A moment hierarchy for spins 5/2 on a heptagonal trapezohedron

All 16 sites have spin s = 5/2. H = Σ J Sᵢ·Sⱼ over 28 bonds:
J = 1 on the path 1–2–…–14, 1–14, 1–15, 2–16, 3–15, 4–16, 5–15, 6–16, 7–15, 8–16, 9–15, 10–16, 11–15, 12–16, 13–15, 14–16
It has 2.8×10¹² states and 28 site symmetries. Enclose its ground-state energy E₀.

Bounds, including those in the coupled state's steps, are rounded outwards (lower ones down, upper ones up). Gaps and percentages come from the printed bounds.

Luttinger–Tisza. As a matrix, J + diag(μ) ⪰ 0 for μ = 3 on {1…14} and 7 on {15,16}. Then H + ½Σ μSᵢ² is a sum of squares, and E₀ ≥ −½Σ μ s(s+1) = −½(14×3×8.75 + 2×7×8.75) ≥ −245.00. With s² instead, unentangled states have ⟨H⟩ ≥ −175.00.

Or split H into solvable pieces and their symmetry images, and add up the minima. S(A) sums the spins on the sites A:
  0.5 S₁₅·S(1,3,5,7,9,11,13) ≥ −0.5×(5/2)×(35/2 + 1) = −23.125; likewise S₁₆·S(2,4,6,8,10,12,14)
  0.5 S₁·S(2,14,15) ≥ −0.5×(5/2)×(15/2 + 1) = −10.625 [14 images]
Pairs in several pieces get their full J: 2×0.5 = 1 on 1–2, 1–15 (and pairs equivalent by symmetry). So E₀ ≥ −2×23.125 − 14×10.625 = −195. Luttinger–Tisza's optimum would make 0.5 S₁₅·S(1,3,5,7,9,11,13) ≈ −30.6, below its minimum.

From above, couple spins of sizes a and b to c (a ⊗ b → c), step by step. In a coupled state Sᵢ acts as gᵢS(A) (projection theorem), with g = 1 at first. Joining A to B adds the energy K times the product S(A)·S(B), where K = Σ J gᵢgⱼ over the bonds between them:
  Align S(1,3,5,7,9,11,13) to 35/2: g = 1/7.
  Align S(2,4,6,8,10,12,14) to 35/2: g = 1/7.
  S(1,3,5,7,9,11,13) with S₁₅, 35/2 ⊗ 5/2 → 15: product (240 − 323.75 − 8.75)/2 = −46.25, K = 7×1×(1/7) = 1, energy −46.25; g scales by (323.75 − 46.25)/240 = 37/32 and −5/32.
  S(1,3,5,7,9,11,13,15) with S₁₆, 15 ⊗ 5/2 → 35/2: product (323.75 − 240 − 8.75)/2 = 37.5, K = 0, energy 0; g scales by (240 + 37.5)/323.75 = 6/7 and 1/7.
  S(1,3,5,7,9,11,13,15,16) with S(2,4,6,8,10,12,14), 35/2 ⊗ 35/2 → 0: product (0 − 323.75 − 323.75)/2 = −323.75, K = 14×1×(111/784)×(1/7) + 7×1×(1/7)×(1/7) = 167/392, energy < −137.92.
So E₀ ≤ −46.25 − 137.92 = −184.17, with S = 0.

Matrix-product states of spin 0 keeping 10, 30, 100 and 300 multiplets (20 s) certify E₀ ≤ −187.60, −188.91, −188.9766 and −188.9773. From below, minimize ⟨H⟩ over moments that obey ⟨O†O⟩ ≥ 0 for O in a growing span of operators, and two commutator conditions that any ground state meets. Quadratics are Sᵢ·Sⱼ, Sᵢ×Sⱼ and the symmetric traceless tensors SᵢᵃSⱼᵇ (also with i = j). Gaps are relative to the best trial energy, −188.9773:
  the identity and the 16 spins, which is Luttinger–Tisza with the best μ (10 moments, <0.1 s): E₀ ≥ −245.00, gap 30%
  + quadratics on the 28 bonds (87 moments, <0.1 s): E₀ ≥ −190.26, gap 0.68%
  + quadratics on 84 pairs within distance 2 (303 moments, 0.3 s): E₀ ≥ −189.15, gap 0.091%
  + quadratics on all 120 pairs (329 moments, 0.4 s): no gain at this precision
  + ⟨[H, Sᵢ·Sⱼ×Sₖ]⟩ = 0 (329 moments, 0.3 s): E₀ ≥ −189.13, gap 0.081%
  + ⟨[O†, [H, O]]⟩ ≥ 0 (329 moments, 1 s): E₀ ≥ −189.10, gap 0.065%
  + Sᵢ(Sⱼ·Sₖ) and Sᵢ·Sⱼ×Sₖ on connected sites (1868 moments, 8 s): E₀ ≥ −188.9845, gap 0.0038%
So −11.81154 ≤ E₀/16 ≤ −11.81108. Entanglement gains at least −175 + 188.9773 = 13.9773, and the enclosure's width, 0.0072, is 0.052% of that.

The quadratics gain 55.85 in reaching −189.15. That bound falls to −193.14 (7% of the gain lost) without Sᵢ·Sⱼ, falls to −226.45 (67% of the gain lost) without Sᵢ×Sⱼ and barely changes without the tensors.

Uncertified mean ⟨Sᵢ·Sⱼ⟩ in the last relaxation (trial state in brackets), for 98 of the 120 pairs:
  distance 1: −7.03 (−7.03) on 14 pairs like 1–2, −6.47 (−6.47) on 14 pairs like 1–15
  distance 2: 6.07 (6.08) on 14 pairs like 1–3, 5.88 (5.88) on 14 pairs like 1–5, 5.86 (5.86) on 14 pairs like 1–7, 6.08 (6.08) on 14 pairs like 1–16
  distance 3: −6.03 (−6.03) on 14 pairs like 1–4
The pieces' gap of 3.2% arises as the trial state's unrounded correlations give 0.5 S₁₅·S(1,3,5,7,9,11,13) ≈ −22.65 against −23.125 and 0.5 S₁·S(2,14,15) ≈ −10.26 against −10.625.

With ⟨H⟩ at most the trial energy, quadratics and commutators certify that in any ground state ⟨Sᵢ·Sⱼ⟩, averaged over the 14 pairs like 1–15, is in [−6.48, −6.45], below the unentangled limit −6.25. Likewise S(S+1) ≤ 0.8, so the total spin is 0. As no loop is frustrated, Lieb–Mattis agrees.